One electron on the bare nuclei of C₃H₅Cl (SMILES C/C=C\Cl)

The 9 nuclei of C₃H₅Cl are fixed by this idealized Z-matrix, in bohr and degrees:
C1
C2 C1 2.8
C3 C2 2.55 C1 127
Cl4 C3 3.25 C2 125 C1 0
H5 C1 2.05 C2 113 C3 0
H6 C1 2.05 C2 110 C3 −120
H7 C1 2.05 C2 110 C3 120
H8 C2 2.05 C1 115 H5 180
H9 C3 2.05 C2 123 C1 180
One nonrelativistic electron in ℝ³ has H = −½Δ − Σ Zᵢ/rᵢ in atomic units. We enclose the deepest levels of this ion, C₃H₅Cl³⁹⁺.

Bounds are rounded outwards (lower ones down, upper ones up). Percentages come from the printed numbers.

Near a nucleus Z, the other 8 attract by Φ + U₁ + U₂ + …, where the multipole Uₗ has the angular mean square (Mₗrˡ)²/(2l+1), so M₁ is the field. Its 1s level should be near e = −Z²/2 − Φ. Distances are shown rounded, but all sums use them unrounded.
Cl4: Φ = 6/6.11 + 6/5.15 + 6/3.25 + 1/5.25 + 2×1/7.49 + 1/6.99 + 1/4.44 ≈ 4.817, so e ≈ −149.317. The fields, 0.57 from C3, 0.23 from C2, 0.16 from C1, 0.051 from H9 and 4 more, combine to M₁ = 1.01; M₂ = 0.227 and M₃ = 0.059.

Cutting space into disjoint balls and their exterior, with Neumann conditions, lowers every level. For a nucleus alone in a ball of radius d, the slopes of hydrogen's regular s and p solutions at Zd give floors, in units of Z²: Cl (d = 0.9) has its first two levels above −0.501×289 and −0.126×289; C (d = 0.7) has no level under −0.522×36; H (d = 0.6) has no level under −2.557. In Cl4's ball the others attract by at most Σ Z/(distance − 0.9) ≈ 6/5.21 + 6/4.25 + 6/2.35 + 1/4.35 + 2×1/6.59 + 1/6.09 + 1/3.54, which rounds up to 6.1. The exterior's potential is harmonic, so it is lowest on some ball's surface. For each ball, here are that attraction, the floors under its first two levels, and the floor under the potential on its surface.
ball | others | first | second | surface
C1 | 10.2 | −29.0 | – | −18.8
C2 | 11.9 | −30.7 | – | −20.5
C3 | 13.1 | −31.9 | – | −21.7
Cl4 | 6.1 | −150.9 | −42.6 | −25.0
H5 (the worst H) | 12.0 | −14.6 | – | −13.7
So at most one level lies under ρ = −42.6, set by Cl4's second level, and the ground energy is at least −150.9, against −800 for the united atom. The balls tried give no ρ a full hartree above the 1s levels of C, so those aren't enclosed.

With that count, Temple's lower bound lies about σ²/(−42.6 − e) under the energy of a trial function with variance σ². A plain 1s has σ² ≈ M₁²/Z² + 9M₂²/2Z⁴ + 45M₃²/Z⁶. The factor 1 + Σ Uₗ(1/(lZ²) + r/((l+1)Z)), over l ≤ L, cancels those multipoles and gains about 9M₁²/4Z⁴ + 15M₂²/2Z⁶ + 525M₃²/8Z⁸.
Cl4: σ² ≈ 1.01²/289 + 0.227²/18560 + 0.059²/536390 ≈ 0.0035, and with every remainder bounded it is at most 0.0036, costing 0.0036/107 = 3.4×10⁻⁵. Polarizing gains 2.7×10⁻⁵ + 1.6×10⁻⁸ + 3.3×10⁻¹¹, and leaves σ² ≤ 3.0×10⁻⁶, 1.3×10⁻⁸, 5.5×10⁻⁹ for L = 1, 2, 3.

Temple's and Ritz's bounds take 0.1 s of interval arithmetic. The table has the level's enclosure without polarization, its widths before rounding as L grows, and the best enclosure.
level | near | L=0 | widths at L=1, 2, 3 | best | width/Φ
1 | Cl4 | [−149.316868, −149.316833] | 3×10⁻⁸, 1×10⁻¹⁰, 6×10⁻¹¹ | [−149.316861303, −149.316861302] | 2×10⁻⁸%

To more digits Cl4's e is in [−149.3168339, −149.3168338], so level 1 lies between 2.74×10⁻⁵ and 2.76×10⁻⁵ below it. The balls' −150.9 was 1.1% too low.